Bounds on the magnetization of the Hubbard model on the two-leg ladder at n = 5/6

Spin-½ electrons move on an infinite one-dimensional lattice with sites A and B in each cell. Each cell's bonds, with the far end's cell offset in brackets, are of two types:
  α (legs): A–A(1), B–B(1), with t = 1
  β (rungs): A–B, with t = 2
Each site has three bonds.

  H = −Σ_bonds t T_ij + Σ_sites U d_i,

with T_ij = Σ_σ (c†_iσ c_jσ + h.c.), n_i = n_i↑ + n_i↓ and d_i = n_i↑ n_i↓. Here U = 10. There are n = 5/6 electrons per site, or 5/3 per cell. Let m be twice the total Sᶻ per site, and e(m) the lowest energy per site at that m. How large can m be in a ground state, with and without a field term −b m?

Bounds are rounded outwards (lower ones down, upper ones up), the lines' intercepts down and trial values Φ up; a tiny safety margin can shift even round values. Percentages come from the printed numbers, and the percentage of saturation is rounded up.

Lower bounds come from Anderson's argument. In a symmetry-averaged state equivalent terms have equal means, so one cell of H − μ Σ n_i − 2bSᶻ has the same mean as any cluster operator h with the same total coefficient for each type of term. That mean is at least the lowest level of h over all particle numbers. All sites are equivalent. The coefficients are optimized on the sites A0 B0 A1 B1, and then on A0 B0 A1 B1 A2 B2 A3 B3, there with T_ij and S_i·S_j allowed on further pairs (S_i the spin at i), in 10 s a point. Sites are named by position, so B1 is site B of cell 1. Upper bounds are from matrix-product states of bond dimension up to 56. The gap between the two is given relative to the energy 1.0802 that the lowest trial state gains over uncorrelated sites, filled at random so as to minimize just the on-site terms. These have energy 0.

At m = 1/6, with sites numbered from 1 as listed, the coefficients on four sites, at μ = 1.68 and b = 0.16, round to
  h = −2(T_13 + T_24)/2 − 2(T_12 + T_34)/2 + 20(d_1 + d_2 + d_3 + d_4)/4 − 3.36(n_1 + n_2 + n_3 + n_4)/4 − 0.64(Sᶻ_1 + Sᶻ_2 + Sᶻ_3 + Sᶻ_4)/4.
With 0, 1, 2, … electrons the lowest levels are about 0.00, −2.92, −5.03, −5.203, −5.204, −1.88, 1.61, 7.04, 13.28. The proved minimum gives e ≥ [−5.2043 + 1.68 × 5/3 + 0.16 × 1/3]/2 ≥ −1.1755. A separate certificate, not shown, has less rounded coefficients, and its own minimum over all particle numbers gives −1.1751.

At m = 13/18, the coefficients on four sites, at μ = 2.486 and b = 1.514, round to
  h = −2(T_13 + T_24)/2 − 2(T_12 + T_34)/2 + 20(d_1 + d_2 + d_3 + d_4)/4 − 4.972(n_1 + n_2 + n_3 + n_4)/4 − 6.056(Sᶻ_1 + Sᶻ_2 + Sᶻ_3 + Sᶻ_4)/4.
The levels are about 0.00, −4.00, −6.00, −8.000, −8.000, −5.49, −0.97, 3.54, 10.06. The proved minimum gives e ≥ [−8.0001 + 2.486 × 5/3 + 1.514 × 13/9]/2 ≥ −0.8350. Keeping more decimals of the minimum gives −0.8349.

The table's other lower bounds, including all those on 8 sites, come from separate certificates that are not shown. Unless stated otherwise, what follows uses the better lower bound in each row. Full polarization is m = 5/6. Each certificate holds at every m, as a line of slope b below e(m).
m | lower bound, 4 sites | lower bound, 8 sites | upper bound | gap | the better bound's line
0 | −1.1751 | −1.1049 | −1.0802 | 2.3% | −1.1049
1/6 | −1.1751 | −1.0850 | −1.0601 | 2.3% | −1.1325 + 0.285m
1/3 | −1.1200 | −1.0272 | −0.9933 | 3.1% | −1.1599 + 0.398m
1/2 | −1.0195 | −0.9405 | −0.9040 | 3.4% | −1.275 + 0.669m
2/3 | −0.9190 | −0.8062 | −0.7720 | 3.2% | −1.4829 + 1.015m
13/18 | −0.8349 | −0.7479 | −0.7199 | 2.6% | −1.5135 + 1.06m
5/6 | −0.6667 | −0.6283 | −0.6089 | 1.8% | –
At full polarization any large enough b will do, so no line is listed.

Without a field, no line may lie above a trial energy at the ground state's m. Here the state with m = 0 reaches −1.0802, so m ≤ (−1.0802 + 1.1325)/0.285 ≤ 0.19. That is 23% of saturation at most. By convexity and spin reversal e(0) is the minimum, so full polarization costs at least −0.6283 + 1.0802 = 0.4519 and at most −0.6089 + 1.1049 = 0.496 per site. To beat the state with m = 2/3, saturation needs b ≥ (−0.6283 + 0.7720)/(1/6) ≥ 0.862.

In a field, m minimizes e − bm. A line a + sm and a trial value Φ of e − bm then require a + (s − b)m ≤ Φ.
  At b = 0.2 the state with m = 1/6 reaches −1.0934, so m ≤ (−1.0934 + 1.1599)/(0.398 − 0.2) ≤ 0.34.
  At b = 0.4 the state with m = 1/6 reaches −1.1267, so m ≥ (−1.1267 + 1.1049)/(0 − 0.4) ≥ 0.05 and m ≤ (−1.1267 + 1.2750)/(0.669 − 0.4) ≤ 0.56.
  At b = 0.6 the state with m = 1/2 reaches −1.2040, so m ≥ (−1.2040 + 1.1325)/(0.285 − 0.6) ≥ 0.22 and m ≤ (−1.2040 + 1.4829)/(1.015 − 0.6) ≤ 0.68.
  At b = 0.8 the state with m = 2/3 reaches −1.3053, so m ≥ (−1.3053 + 1.1599)/(0.398 − 0.8) ≥ 0.36 and m ≤ (−1.3053 + 1.5135)/(1.06 − 0.8) ≤ 0.81.

Convexity also brackets the field that holds a given m between chords (lower limits under 0.01 are left out):
  m = 1/6: b ≤ (−0.9040 + 1.0850)/(1/3) ≤ 0.55
  m = 1/3: b ≥ (−1.0272 + 1.0601)/(1/6) ≥ 0.19 and b ≤ (−0.9040 + 1.0272)/(1/6) ≤ 0.74
  m = 1/2: b ≥ (−0.9405 + 1.0601)/(1/3) ≥ 0.35 and b ≤ (−0.7199 + 0.9405)/(2/9) ≤ 1.00
  m = 2/3: b ≥ (−0.8062 + 0.9040)/(1/6) ≥ 0.58 and b ≤ (−0.6089 + 0.8062)/(1/6) ≤ 1.19
  m = 13/18: b ≥ (−0.7479 + 0.9040)/(2/9) ≥ 0.70 and b ≤ (−0.6089 + 0.7479)/(1/9) ≤ 1.26